Testing a local energy with a kink for a quadratic-plus-cubic potential on the line

(a) A particle on the line has H = −d²/dx² + V with V = 2|x|³ − x²/4 (ħ²/2m = 1). E₀ is its lowest energy. It is claimed that ξ = exp(2|x| − 31x²/20) has Hξ/ξ ≥ C = −9/10 for x ≠ 0, and hence that E₀ ≥ C. Check the argument and its conclusion.
(b) As in (a), with V = 4|x|³ − x²/4, ξ = exp(2|x| − 47x²/24) and C = −1/12.

Bounds are rounded outwards (lower ones down, upper ones up). Gaps and percentages come from the rounded numbers as printed.

(a) The ground state has no node, so work among even states. By symmetry all formulas are written for x > 0.

With W = −ξ′/ξ = 31x/10 − 2 and U = V + W′ − W²,
  W′ = 31/10 and W² = 961x²/100 − 62x/5 + 4
  U = 2x³ − 493x²/50 + 62x/5 − 9/10
  U + 9/10 = 2x³ − 493x²/50 + 62x/5 = 2x(x − 493/200)² + 4951x/20000 ≥ 0
so the premise is right. But W jumps from 2 to −2 at the origin, which adds −4δ(x) to U. The argument proves only H + 4δ(x) ≥ −9/10.

For real W(x), integrating ‖ψ′ + Wψ‖² by parts gives H = A†A + U, with A = d/dx + W and U = V + W′ − W² (W(0) = 0 leaves no boundary term). As A†A ≥ 0, E₀ ≥ inf U, and a number lies under U if the difference can be written with no negative term. With W = ax, U = 2x³ − (a² + 1/4)x² + a, and inf U is largest near a = 1.28. For W = x,
  W′ = 1 and W² = x²
  U = 2x³ − 5x²/4 + 1
  U − 7/8 = 2x³ − 5x²/4 + 1/8 = (x − 1/2)²(2x + 1/2) + x²/4 ≥ 0
so E₀ ≥ 7/8 = 0.875. That exceeds C, so the conclusion happens to be true.

Upper bound. The mean energy of any trial state is at least E₀. The state ψ = e^(−a²x²/2) has ⟨xⁿ⁺²⟩/⟨xⁿ⟩ = (n + 1)/(2a²) and ⟨x⟩ = 1/(√π·a), and kinetic energy a²/2. So ⟨H⟩ = a²/2 + 2/(√π·a³) − 1/(8a²), which has a minimum near a = 1.25, and a = 5/4 gives E₀ ≤ 25/32 + 128/(125√π) − 2/25 < 1.279.

So 0.875 ≤ E₀ ≤ 1.279, a gap of 32% of the zero-point energy (1.27). Numerically (uncertified) E₀ ≈ 1.2704. On the same scale the lower bound misses it by 31%, and the upper by 0.68%. C = −0.9 lies below the numerical E₀ by 171% of that scale.

(b) With W = −ξ′/ξ = 47x/12 − 2 and U = V + W′ − W²,
  W′ = 47/12 and W² = 2209x²/144 − 47x/3 + 4
  U = 4x³ − 2245x²/144 + 47x/3 − 1/12
  U + 1/12 = 4x³ − 2245x²/144 + 47x/3 = 4x(x − 39/20)² + 7x²/720 + 137x/300 ≥ 0
so the premise is right. But W jumps from 2 to −2 at the origin, which adds −4δ(x) to U. The argument proves only H + 4δ(x) ≥ −1/12.

With W = ax, U = 4x³ − (a² + 1/4)x² + a, and inf U is largest near a = 1.73. For W = 2x,
  W′ = 2 and W² = 4x²
  U = 4x³ − 17x²/4 + 2
  U − 5/4 = 4x³ − 17x²/4 + 3/4 = (x − 3/4)²(4x + 1) + (3/4)(x − 1/2)² ≥ 0
so E₀ ≥ 5/4 = 1.25. That exceeds C, so the conclusion happens to be true.

Upper bound. The state ψ = e^(−a²x²/2) has ⟨xⁿ⁺²⟩/⟨xⁿ⟩ = (n + 1)/(2a²) and ⟨x⟩ = 1/(√π·a), and kinetic energy a²/2. So ⟨H⟩ = a²/2 + 4/(√π·a³) − 1/(8a²), which has a minimum near a = 1.45, and a = 17/12 gives E₀ ≤ 289/288 + 6912/(4913√π) − 18/289 < 1.735.

So 1.250 ≤ E₀ ≤ 1.735, a gap of 28% of the zero-point energy (1.72). Numerically (uncertified) E₀ ≈ 1.7214. On the same scale the lower bound misses it by 27%, and the upper by 0.79%. C ≈ −0.0833 lies below the numerical E₀ by 105% of that scale.